Partition function of an Ising ferromagnet on a random cubic graph

Spins σ = ±1 on sites a to n have H = −ΣJσσ′ over 21 bonds.
J = 1: af, am, bc, bk, cl, dn, ef, fi, jn, kn
J = 2: bl, dj, dl, em, gh, gi, hk
J = 3: ag, cm, eh, ij
Bound ln Z at kT = 5.

Bounds are rounded outwards (lower ones down, upper ones up), and the gaps between them come from the printed numbers.

As a trial state, keep only the tree af, ag, bl, cm, dj, dl, eh, em, gh, gi, hk, ij, jn. Correlations multiply along it, with t₁ = tanh(1/5) = 0.1974, t₂ = tanh(2/5) = 0.3799 and t₃ = tanh(3/5) = 0.5370, so the other bonds' J⟨σσ⟩ are: am via ghe, t₂²t₃²; bc via ldjighem, t₂⁶t₃³; bk via ldjigh, t₂⁶t₃; cl via mehgijd, t₂⁵t₃³; dn via j, t₁t₂; ef via hga, t₁t₂t₃²; fi via ag, t₁t₂t₃; kn via hgij, t₁t₂³t₃. Gibbs–Bogoliubov adds (t₁t₂ + t₁t₂t₃ + t₁t₂t₃² + t₂²t₃² + t₁t₂³t₃ + t₂⁶t₃ + t₂⁵t₃³ + t₂⁶t₃³)/T to 14 ln 2 + 2 ln cosh(1/5) + 4 ln cosh(3/5) + 7 ln cosh(2/5), so ln Z ≥ 11.007. Retuning the tree's correlations gives 11.016, with jn moving most, to 0.29.

If a random tree contains each bond with probability ρ, then H is the mean of tree models with couplings J/ρ, and convexity bounds ln Z from above. With the two trees
af, ag, bc, cl, cm, dj, dl, eh, fi, gh, ij, jn, kn
ag, am, bk, bl, cm, dl, dn, ef, eh, em, gi, hk, ij
equally likely, ln Z ≤ 14 ln 2 + 6 ln cosh(2/5) + 4 ln cosh(3/5) + 3 ln cosh(4/5) ≤ 11.725. Weighting all spanning trees by Π|J| makes ρ = |J| times the effective resistance: it runs from about 0.46 on cl to about 0.84 on ij. The unrounded values give 11.698.

Any n sites can hold Σρ ≤ n − 1, and within that limit the best ρ evens out |J|/ρ. Taking the densest part each time, and then contracting it, gives ag, with Σ|J| = 3 for one tree bond; then eh, with Σ|J| = 3 for one tree bond; then ij, with Σ|J| = 3 for one tree bond; then cm, with Σ|J| = 3 for one tree bond; then the rest, with Σ|J| = 24 for nine tree bonds. So ln Z ≤ 14 ln 2 + 4 ln cosh(3/5) + 9 ln cosh(8/15) ≤ 11.609, whatever the signs.

Splitting Z by the relative signs of some spins merges them into one, which feels the sum of their fields. Each line bounds one branch's ln Z with its own best ρ, after any constant ΣJσσ′/T among the merged spins.
a = i: field 2f + 5g + 3j + m; 13 ln 2 + ln cosh(1) + 3 ln cosh(3/5) + 8 ln cosh(11/20) ≤ 11.1087
a = −i: field g − 3j + m; 13 ln 2 + 3 ln cosh(3/5) + 8 ln cosh(1/2) + ln cosh(1/5) ≤ 10.5022
a = i = d: field 2f + 5g + 5j + 2l + m + n; 12 ln 2 + 2 ln cosh(1) + 2 ln cosh(3/5) + 7 ln cosh(4/7) ≤ 10.612
a = i = −d: field 2f + 5g + j − 2l + m − n; 12 ln 2 + ln cosh(1) + 2 ln cosh(3/5) + 6 ln cosh(17/30) + 2 ln cosh(2/5) ≤ 10.164
a = −i = d: field g − j + 2l + m + n; 12 ln 2 + 2 ln cosh(3/5) + 6 ln cosh(1/2) + 2 ln cosh(2/5) + ln cosh(1/5) ≤ 9.555
a = −i = −d: field g − 5j − 2l + m − n; 12 ln 2 + ln cosh(1) + 2 ln cosh(3/5) + 7 ln cosh(18/35) + ln cosh(1/5) ≤ 10.000
The table sums Z over these branches and those of further splits, giving each its own retuned tree for the lower bound. The spins are picked greedily for the upper bound, in an untimed search. Gaps are relative to ln Z − 14 ln 2, which by enumeration is 1.489.
spins merged | ln Z ≥ | ln Z ≤ | gap | time
ai | 11.053 | 11.544 | 33% | 0.2 s
aid | 11.057 | 11.540 | 32% | 0.3 s
aidc | 11.062 | 11.502 | 30% | 0.4 s
aidcl | 11.081 | 11.452 | 25% | 0.8 s
aidclj | 11.099 | 11.421 | 22% | 1 s
aidclje | 11.146 | 11.425 | 19% | 2 s
aidcljeg | 11.164 | 11.284 | 8.1% | 3 s

Of two rings of 3 bonds, none is frustrated; of two rings of 4 bonds, none is frustrated. Enumeration gives the levels −36 (×2), −30 (×4), −28 (×4), −26 (×14), … and ln Z = 11.193. Bethe's choice ρ = 1 gives 11.129, which the bounds already show to be too low. At other temperatures, without branching, ln Z is bounded as follows.
T | tree ≥ | exact | reweighted ≤
20 | 9.78 | 9.80 | 9.83
10 | 10.03 | 10.08 | 10.20
5/2 | 15.48 | 15.75 | 16.45
5/4 | 29.51 | 29.52 | 29.66